Bounds on ground-state correlations in the t–J model on a chain with triangles and five sites per cell at n = 4/5

Spin-½ electrons move on an infinite one-dimensional lattice with sites A, B, C, D and E in each cell, and the operators c are projected so that no site is doubly occupied. Each cell's bonds, with the far end's cell offset in brackets, are of four types:
  α: A–D, B–E
  β: C–D, C–E
  γ: D–E
  δ: C–C(1)
Coordination numbers are 1 for A and B, 4 for C, and 3 for D and E.

  H = Σ_bonds [−t T_ij + J(S_i·S_j − (1/4) n_i n_j)],

with T_ij = Σ_σ (c†_iσ c_jσ + h.c.), n_i = n_i↑ + n_i↓ and S_i the spin at i. Here t = −1 and J = 0.4. There are n = 4/5 electrons per site, or 4 per cell, and e is the ground-state energy per site. What can be proved about ⟨n(A0) n(D0)⟩ and ⟨T(A0,D0)⟩ and about other local means, in any ground state averaged over the translations and point symmetries of H? Sites are named by position, so B1 is site B of cell 1.

Bounds and proved ranges are rounded outwards (lower ends down, upper ends up), and a tiny safety margin can shift even round values. Percentages and ratios come from the printed numbers.

Averaging also over spin rotations changes none of the means bounded here. The state's expectation values (moments) have the given density, and obey four more kinds of constraint. Minimizing and maximizing a mean over all symmetric moments that do so is a semidefinite program, whose dual certifies the range.

Positivity: ⟨O†O⟩ ≥ 0 for every O on one bond, and for all linear combinations of the following. Operators are taken from windows: those of radius 0 to 5, counted in bonds, around the site D0 hold 1, 4, 7, 13, 23 and 33 sites. The largest supplies c_i. That of radius 2 supplies S_i; n_i; c†_i c_j; c_i c_j; ñ_i c_j; S_i c_j; S_i S_j. Here a pair i, j is a bond; ñ_i = n_i − 2/3. Adjoints and all spin components are included. Positivity is also imposed for all O on the sites A0 C0 D0 E0 C1. These involve 816 moments and give e ≥ −0.6301.

Energy: a ground state lies below every trial state. Uncorrelated sites, filled at random, have energy −0.0768. A Fermi sea with one fixed spin direction on each site (a net spin of 0.20 per site, densities that differ by up to 0.13 on equivalent sites) gives e ≤ −0.4919. Matrix-product states of bond dimension 16, 40 and 100 give e ≤ −0.6050, −0.6093 and −0.6097. So the moments' energy is held below −0.6097.

Stationarity: ⟨[H, O]⟩ = 0 for every number-conserving O. A search among O of low degree gave 27 independent equations with no new moments, raising the bound to −0.6280. Examples follow. We write S_ij = ½ c†_i σ c_j + h.c. (σ being the Pauli matrices).
O = Σ_σ c†_iσ c_jσ − h.c., with i = D0, j = C0, gives after merging equivalent terms
  2⟨n(C0)⟩ − 2⟨n(D0)⟩ + ⟨T(A0,C0)⟩ + ⟨T(C0,D0)⟩ − ⟨T(D0,E0)⟩ − 2⟨T(D0,C1)⟩ − 0.1⟨n(A0) T(C0,D0)⟩ − 0.5⟨n(D0) T(A0,C0)⟩ + 0.4⟨S(A0)·S(C0,D0)⟩ + 2⟨S(D0)·S(A0,C0)⟩ + 0.5⟨n(C0) T(D0,E0)⟩ − 0.5⟨n(D0) T(C0,E0)⟩ − 2⟨S(C0)·S(D0,E0)⟩ + 2⟨S(D0)·S(C0,E0)⟩ + ⟨n(C0) T(D0,C1)⟩ + 0.2⟨n(C1) T(C0,D0)⟩ − 4⟨S(C0)·S(D0,C1)⟩ − 0.8⟨S(C1)·S(C0,D0)⟩ = 0.
Without stationarity, the moments found at the lowest and highest ⟨n(A0) n(D0)⟩ make it 0.50 and −0.56.
O = Σ_σ c†_iσ c_jσ − h.c., with i = D0, j = A0, gives after merging equivalent terms
  2⟨n(A0)⟩ − 2⟨n(D0)⟩ + ⟨T(A0,C0)⟩ + ⟨T(A0,E0)⟩ − 0.1⟨n(C0) T(A0,D0)⟩ − 0.5⟨n(D0) T(A0,C0)⟩ + 0.4⟨S(C0)·S(A0,D0)⟩ + 2⟨S(D0)·S(A0,C0)⟩ − 0.5⟨n(D0) T(A0,E0)⟩ − 0.1⟨n(E0) T(A0,D0)⟩ + 2⟨S(D0)·S(A0,E0)⟩ + 0.4⟨S(E0)·S(A0,D0)⟩ = 0.
From the best trial state's unrounded means these terms are about 1.832, −1.465, 0.209, 0.138, 0.027, −0.101, 0.058, −0.356, −0.068, 0.030, −0.341 and 0.037, which cancel to three decimals. Without stationarity, the moments found at the lowest and highest ⟨n(A0) n(D0)⟩ make it −0.01 and −0.03.

Stability: the state is a ground state of H − μN for some chemical potential μ, so ⟨O†[H − μN, O]⟩ ≥ 0. This is imposed for linear combinations of one-site operators from the window of radius 2. Since μ is unknown, they have to conserve N. For Hermitian O it is the sum rule ⟨[O, [H, O]]⟩ ≥ 0:
  O = n(A0) gives −⟨T(A0,D0)⟩ ≥ 0;
  O = Sᶻ(A0) gives −0.25⟨T(A0,D0)⟩ − (4/15)⟨S(A0)·S(D0)⟩ ≥ 0.

The table has the proved ranges as constraints are added, and then as some are weakened again.
constraints | ⟨n(A0) n(D0)⟩ | ⟨T(A0,D0)⟩ | seconds
single bonds and energy | 0.499 to 0.917 | −0.501 to 0.269 | 0.1
positivity and energy | 0.570 to 0.728 | −0.406 to −0.171 | 5
+ stationarity | 0.597 to 0.697 | −0.349 to −0.231 | 4
+ stability | 0.597 to 0.697 | −0.349 to −0.231 | 4
all four, with the mean-field ceiling −0.4919 | 0.502 to 0.807 | −0.464 to 0.001 | 4
no energy ceiling | 0.499 to 0.880 | −0.467 to 0.001 | 4
no energy ceiling and no stability | 0.499 to 0.882 | −0.467 to 0.469 | 4
For ⟨n(A0) n(D0)⟩, stationarity narrows the range by 37%. With no ceiling it is 3.8 times as wide. For ⟨T(A0,D0)⟩, stationarity narrows the range by 50%. With no ceiling it is 4.0 times as wide, and there stability cuts 50% of the range.

With all constraints, the proved ranges are these, beside uncertified values.
mean | bonds apart | proved range | best trial state | mean field
⟨n(A0)⟩ | 0 | 0.882 to 0.929 | 0.916 | 0.957
⟨n(C0)⟩ | 0 | 0.613 to 0.807 | 0.704 | 0.670
⟨n(D0)⟩ | 0 | 0.694 to 0.779 | 0.732 | 0.708
⟨T(A0,D0)⟩ | 1 | −0.349 to −0.231 | −0.296 | −0.174
⟨T(C0,D0)⟩ | 1 | −0.544 to −0.309 | −0.484 | −0.557
⟨T(C0,C1)⟩ | 1 | −0.581 to −0.122 | −0.286 | −0.275
⟨T(D0,E0)⟩ | 1 | −0.603 to −0.308 | −0.499 | −0.567
⟨S(C0)·S(C1)⟩ | 1 | −0.357 to 0.063 | −0.118 | 0.108
⟨S(A0)·S(D0)⟩ | 1 | −0.502 to −0.251 | −0.429 | −0.028
⟨S(D0)·S(E0)⟩ | 1 | −0.171 to 0.078 | −0.010 | 0.104
⟨S(C0)·S(D0)⟩ | 1 | −0.123 to 0.065 | 0.007 | 0.099
⟨n(A0) n(D0)⟩ | 1 | 0.597 to 0.697 | 0.649 | 0.665
⟨n(C0) n(C1)⟩ | 1 | 0.302 to 0.655 | 0.478 | 0.431
⟨n(C0) n(D0)⟩ | 1 | 0.412 to 0.519 | 0.454 | 0.396
⟨n(D0) n(E0)⟩ | 1 | 0.389 to 0.572 | 0.465 | 0.416
⟨n(A0) n(C0)⟩ | 2 | 0.552 to 0.711 | 0.628 | 0.632

The sign of the spin correlation is antiferromagnetic for ⟨S(A0)·S(D0)⟩, and left open for ⟨S(C0)·S(C1)⟩, ⟨S(D0)·S(E0)⟩ and ⟨S(C0)·S(D0)⟩. The ranges prove, for instance, ⟨n(A0)⟩ > ⟨n(C0)⟩, ⟨n(A0)⟩ > ⟨n(D0)⟩, ⟨S(D0)·S(E0)⟩ > ⟨S(A0)·S(D0)⟩ and ⟨S(C0)·S(D0)⟩ > ⟨S(A0)·S(D0)⟩. They exclude the mean-field value of 8 of these means. The energy itself is known to 3.4% of the 0.5329 gained over the uncorrelated sites: −0.6280 ≤ e ≤ −0.6097.